Is the CCSD density matrix that of any state? Thionyl fluoride (SOF₂) with S–O at 2.1 Å, (6e, 6o)

The model geometry is Cs, with these bond lengths in Å: each S–F 1.62; S–O 1.44. Angles: F1–S–F2 93°, F1–S–O 107°. From there S–O is set to 2.1 Å, the pieces moving rigidly. H is the Coulomb Hamiltonian of 6 electrons in the 6 natural orbitals of a ¹A′ CASSCF/cc-pVDZ solution, with 18 inner orbitals (12 a′, 6 a″) kept full. This finite model is defined by its integrals in double precision, and its lower bounds say nothing about the continuum.

Orbitals (Cs labels; main atomic weights):
1 (a′): σ(S–F); F 2p 66%, S 3p 31%
2 (a″): σ(S–F); F 2p 75%, S 3p 20%
3 (a′): σ(S–O); S 3p 52%, O 2p 28%
4 (a′): σ*(S–O); O 2p 64%, S 3p 19%
5 (a′): σ*(S–F); S 3p 47%, F 2p 24%, non-valence 13%
6 (a″): σ*(S–F); S 3p 55%, F 2p 21%, non-valence 19%

The determinant Φ with occupations |222000⟩ lies at −671.0358 hartree. E is H's lowest singlet eigenvalue, in millihartree (mEh) from there, and −E will be called the correlation energy. Which positivity conditions do the CCSD moments break, and does that take the CCSD energy below E?

Energy bounds are rounded outwards (lower ones down, upper ones up), and the Hartree–Fock, MP2, CCSD and CCSD(T) energies towards E. The bounds' gaps, and the percentages that follow, come from the printed numbers.

⟨H⟩ is linear in the one- and two-electron density matrices (the moments), so its minimum under conditions that every state obeys is a lower bound, here certified in interval arithmetic. The minimizing moments are called the optimum. With annihilators a, occupations n = a†a and their total N, ⟨B†B⟩ ≥ 0 for any linear combination B of monomials aa (D), a†a† (Q) or a†a (G). For aaa (T1) or a†aa (T2), the three-electron terms cancel in ⟨B†B + BB†⟩ ≥ 0. The moments are spin-invariant, and obey the sum rules ⟨X(N − 6)⟩ = ⟨XS_z⟩ = 0 for X = 1 or a†a.

Full CI (95 ¹A′ functions) gives a state Ψ with the leading weights |222000⟩ 0.932, |220200⟩ 0.033, |112011⟩ 0.012, |202002⟩ 0.0040, |022020⟩ 0.0039, |202020⟩ 0.0035. Ψ proves E ≤ −87.881 and is numerically exact, so a lower bound's gap to that is its own slack. MP2, CCSD (iterated from the CISD amplitudes) and CCSD(T) are floating-point values for the same H, on the restricted Hartree–Fock solution that Φ relaxes to. Its HOMO–LUMO gap is 0.67 hartree. In mEh from Φ, it lies at −1.828, MP2 at −57.715, CCSD at −87.525 and CCSD(T) at −87.763.

The CCSD moments are symmetrized matrix elements between its left (Λ) and right states. They obey the sum rules and give its energy, but since the two states differ, squares need not be positive. Like the optima, they are uncertified. In this selection, n with no arrow counts both spins, and S is an orbital's spin.
rounded mean of | Ψ | CCSD | DQG+T1+T2 | DQG
n₁ | 1.968 | 1.968 | 1.968 | 1.966
n₂ | 1.966 | 1.966 | 1.966 | 1.965
n₃ | 1.926 | 1.927 | 1.926 | 1.925
n₄ | 0.075 | 0.074 | 0.075 | 0.075
n₅ | 0.035 | 0.035 | 0.035 | 0.038
n₆ | 0.029 | 0.029 | 0.029 | 0.031
a†₄↑a†₄↓a₃↓a₃↑ | −0.180 | −0.179 | −0.180 | −0.179
a†₆↑a†₆↓a₂↓a₂↑ | −0.065 | −0.064 | −0.065 | −0.080
a†₅↑a†₅↓a₁↓a₁↑ | −0.064 | −0.064 | −0.064 | −0.081
S₁·S₂ | −0.011 | −0.011 | −0.011 | −0.009
S₅·S₆ | −0.010 | −0.010 | −0.010 | −0.007

An eigenvalue is the least value of a condition's mean square over B with coefficients of norm 1. For the CCSD moments:
condition | eigenvalue | its operator B
D | −0.00009 | 0.56 a₅↓a₄↑ − 0.56 a₅↑a₄↓ − 0.43 a₅↓a₅↑ − 0.32 a₆↓a₆↑ − 0.27 a₄↓a₄↑ + …
Q | −0.00006 | 0.60 a†₃↑a†₃↓ − 0.55 a†₁↑a†₃↓ + 0.55 a†₁↓a†₃↑ + 0.13 a†₄↑a†₄↓ − 0.12 a†₂↑a†₂↓ + …
G | −0.00015 | 0.41 a†₃↑a₄↑ + 0.41 a†₃↓a₄↓ + 0.37 a†₁↑a₅↑ + 0.37 a†₁↓a₅↓ − 0.35 a†₂↑a₆↑ + …
T1 | above −10⁻⁵ | –
T2 | −0.00026 | 0.41 n₄↓a₄↑ + 0.28 n₆↓a₅↑ + 0.23 n₅↓a₄↑ + 0.22 n₅↑a₄↑ + 0.22 n₅↓a₅↑ + …

CCSD violates D, for example on orbitals 1 [σ(S–F)], 3 [σ(S–O)], 4 [σ*(S–O)] and 5 [σ*(S–F)]. Take B₁ = a₃↑a₁↑ and B₂ = a₅↑a₄↑.
rounded mean of | Ψ | CCSD
B₁†B₁ = n₁↑n₃↑ | 0.947951 | 0.947946
B₂†B₂ = n₄↑n₅↑ | 0.000729 | 0.000030
B₁†B₂ = a†₁↑a†₃↑a₅↑a₄↑ | −0.006191 | −0.005654
In the last column the cross term's size exceeds the Cauchy–Schwarz limit √(0.947946×0.000030) = 0.005333. For B = B₁ + 139B₂, ⟨B†B⟩ = 0.947946 + 19321×0.000030 − 278×0.005654 = −0.044236, against 13.311862 in Ψ.

CCSD violates Q, for example on orbitals 1 [σ(S–F)], 3 [σ(S–O)], 4 [σ*(S–O)] and 5 [σ*(S–F)]. Take B₁ = a†₄↑a†₅↑ and B₂ = a†₁↑a†₃↑.
rounded mean of | Ψ | CCSD
B₁†B₁ = (1−n₄↑)(1−n₅↑) = 1 − n₄↑ − n₅↑ + n₄↑n₅↑ | 0.945625 | 0.945639
B₂†B₂ = (1−n₁↑)(1−n₃↑) = 1 − n₁↑ − n₃↑ + n₁↑n₃↑ | 0.000644 | 0.000030
B₁†B₂ = a₅↑a₄↑a†₁↑a†₃↑ = a†₁↑a†₃↑a₅↑a₄↑ | −0.006191 | −0.005654
In the last column the cross term's size exceeds the Cauchy–Schwarz limit √(0.945639×0.000030) = 0.005326. For B = B₁ + 140B₂, ⟨B†B⟩ = 0.945639 + 19600×0.000030 − 280×0.005654 = −0.049481, against 11.834545 in Ψ.

CCSD violates G, for example on orbitals 2 [σ(S–F)], 3 [σ(S–O)], 4 [σ*(S–O)] and 5, 6 [σ*(S–F)]. Take B₁ = a†₆↑a₃↓, B₂ = a†₂↑a₅↓ and B₃ = a†₂↑a₄↓.
rounded mean of | Ψ | CCSD
B₁†B₁ = n₃↓(1−n₆↑) = n₃↓ − n₃↓n₆↑ | 0.949483 | 0.949547
B₂†B₂ = (1−n₂↑)n₅↓ = n₅↓ − n₂↑n₅↓ | 0.008023 | 0.007769
B₃†B₃ = (1−n₂↑)n₄↓ = n₄↓ − n₂↑n₄↓ | 0.001807 | 0.001133
B₁†B₂ = a†₃↓a₆↑a†₂↑a₅↓ = a†₂↑a†₃↓a₆↑a₅↓ | −0.013918 | −0.013621
B₁†B₃ = a†₃↓a₆↑a†₂↑a₄↓ = a†₂↑a†₃↓a₆↑a₄↓ | 0.009140 | 0.008820
B₂†B₃ = (1 − n₂↑)a†₅↓a₄↓ | 0.002670 | 0.002705
For B = B₁ + 23B₂ − 61B₃, the last column gives ⟨B†B⟩ = 0.949547 + 529×0.007769 + 3721×0.001133 − 46×0.013621 − 122×0.008820 − 2806×0.002705 = −0.017595, against 2.670169 in Ψ.

The lower bounds L are:
conditions | L | gap over −E | seconds
DQ | −169.588 | 93% | 0.04
DQG | −90.257 | 2.7% | 0.05
DQG+T1 | −88.304 | 0.48% | 0.1
DQG+T1+T2 | −87.895 | 0.016% | 0.6
Each comes with an identity ⟨H⟩ − L = a sum of squares, which holds for any moments that obey the sum rules. Split by condition, the certificates found give, in mEh:
certificate | moments | D | Q | G | T1 | T2 | rounding | ⟨H⟩ − L
DQ | Ψ | 41.054 | 40.652 | – | – | – | 0.001 | 81.707
DQ | CCSD | 41.208 | 40.855 | – | – | – | 0.000 | 82.063
DQG | Ψ | 0.340 | 0.389 | 1.645 | – | – | 0.002 | 2.376
DQG | CCSD | 0.381 | 0.399 | 1.951 | – | – | 0.001 | 2.732
DQG+T1 | Ψ | 0.014 | 0.038 | 0.248 | 0.123 | – | 0.000 | 0.423
DQG+T1 | CCSD | 0.033 | 0.044 | 0.538 | 0.165 | – | −0.001 | 0.779
DQG+T1+T2 | Ψ | 0.000 | 0.000 | 0.006 | 0.000 | 0.006 | 0.002 | 0.014
DQG+T1+T2 | CCSD | 0.003 | 0.003 | 0.034 | 0.003 | 0.327 | 0.000 | 0.370

CCSD is at least 0.356 mEh above E (about 0.41% of −E), although no state has its moments. CCSD(T) is at least 0.118 mEh above E (about 0.13% of −E). MP2 is at least 30.166 mEh above E (about 34% of −E).